Lowest energy at 8 flux quanta per cell in a square lattice with plane group p4gm

A spinless charge in the infinite plane has H = (−i∇ − A)² + V, with

V = −0.4 C₁ + 0.5 C₂
C₁ = cos 2x + cos 2y
C₂ = sin 2x sin y − sin x sin 2y

Lengths are in units of a/2π and energies of (2πħ/a)²/2m, for a square of side a. Reciprocal vectors G = (h, j) have integer entries, and |G|² = h² + j². The field B = curl A is uniform, and B times the cell's area is 2π × 8. Bound the bottom E₀ of the spectrum.

Bounds are rounded outwards (lower ones down, upper ones up) unless marked ≈, and the factors exp(−X/2) and √(1 − exp(−X)) below are rounded up. Percentages come from the printed numbers.

The cell's area is 4π², so B ≈ 1.2732395, and without V the Landau levels are (2n + 1)B. Term by term V ≥ −(0.4×2 + 0.5×2) = −1.8, and subdividing the cell proves V ≥ v = −0.839. Hence E₀ ≥ B + v ≥ 0.434. By the diamagnetic inequality, E₀ is also at least its value with no field, which plane waves put above −0.062. To mix the two, let K = (−i∇ − A)² ≥ B and write H = 0.8K + (0.2K + V). The bracket is at least the bottom of −0.2∇² + V, which plane waves put above −0.241. So E₀ ≥ 0.8B − 0.241 ≥ 0.777, better than either.

Let P project on the lowest Landau level. It turns a wave exp(iG·r) into exp(−X/2) times a unitary, with X = |G|²/2B. These are the waves of V and V²:

wave | G² | sum of coefficients' sizes ≤ | X | exp(−X/2) ≤
C₁ | 4 | 2 | 1.571 | 0.456
C₂ | 5 | 2 | 1.963 | 0.375
C₃ = cos x cos y | 2 | 1 | 0.785 | 0.676
C₄ = cos 2x cos 2y | 8 | 1 | 3.142 | 0.208
C₅ = cos 3x cos y + cos x cos 3y | 10 | 2 | 3.93 | 0.141
C₆ = sin 3x sin 2y − sin 2x sin 3y | 13 | 2 | 5.11 | 0.078
C₇ = cos 4x + cos 4y | 16 | 2 | 6.28 | 0.044
C₈ = sin 4x sin y − sin x sin 4y | 17 | 2 | 6.68 | 0.036
C₉ = cos 3x cos 3y | 18 | 1 | 7.07 | 0.030
C₁₀ = cos 4x cos 2y + cos 2x cos 4y | 20 | 2 | 7.85 | 0.020

So ‖PVP‖ ≤ 0.8×0.456 + 1×0.375 = 0.7398. Each wave leaks out of the level with amplitude √(1 − exp(−X)), so the squared coupling to higher levels is at most (0.8×0.891 + 1×0.928)² ≤ 2.693. It's also at most ‖PV²P‖, and
V² = 0.285 − 0.0625 C₁ + 0.2 C₂ − 0.125 C₃ + 0.32 C₄ + 0.125 C₅ + 0.2 C₆ + 0.0175 C₇ − 0.2 C₈ − 0.125 C₉ + 0.0625 C₁₀
makes that at most 0.285 + 0.125×0.456 + 0.4×0.375 + 0.125×0.676 + 0.32×0.208 + 0.25×0.141 + 0.4×0.078 + 0.035×0.044 + 0.4×0.036 + 0.125×0.03 + 0.125×0.02 ≤ 0.732. The two blocks of H are at least B − 0.7398 ≥ 0.5334 and 3B + v ≥ 2.9807. The 2×2 matrix with that diagonal and squared coupling 0.732 gives E₀ ≥ 0.263, which is no improvement. From above, the level's Gaussian state damps each wave by exp(−X). Centred at (0, 0)π, where C₁ ≈ 2.00 and C₂ ≈ 0, it gives E₀ ≤ 1.107.

The unitaries for (1, 0) and (0, 1) commute up to exp(±2πi × 1/8), so they reduce to 8×8 clock and shift matrices, times phases exp(iθ₁) and exp(iθ₂). Now let P keep N levels. At each θ, Ritz's method gives an upper bound. Any E < (2N + 1)B + v is a lower one if no eigenvalue falls below it on subtracting [PV²P − (PVP)²]/[(2N + 1)B + v − E] (Schur). The best state's energy is stationary in θ, so a grid of half-spacing δ misses it by at most ½Σ|V(G)|(|h| + |j|)²δ² ≈ 6.10δ², an allowance that the lower bounds include.

N | (2N + 1)B + v | E₀ ≥ | E₀ ≤ | width/(B − E₀) | allowance for θ | time
1 | 2.98 | 0.887 | 0.954 | 20% | 0.00032 | 0.3 s
2 | 5.53 | 0.923 | 0.952 | 8.6% | 0.00032 | 0.3 s
4 | 10.62 | 0.9337 | 0.9368 | 0.92% | 3.6×10⁻⁵ | 0.7 s
8 | 20.81 | 0.934409 | 0.934464 | 0.016% | 3.6×10⁻⁵ | 2.3 s
14 | 36.08 | 0.934411 | 0.934448 | 0.011% | 3.6×10⁻⁵ | 5.3 s

So 0.934411 ≤ E₀ ≤ 0.934448, and the lattice lowers the energy by between 0.338791 and 0.338829. The table's percentages take B − E₀ as 0.338791. The lowest level's upper bound alone finds 94% of the proved 0.338791. At other fields:

flux quanta | B | E₀ | B − E₀
0 | 0 | [−0.062, −0.061] | [0.061, 0.062]
4 | 0.6366 | [0.395, 0.397] | [0.239, 0.242]
8 | 1.2732395 | [0.934411, 0.934448] | [0.338791, 0.338829]
16 | 2.5465 | [2.073, 2.075] | [0.471, 0.474]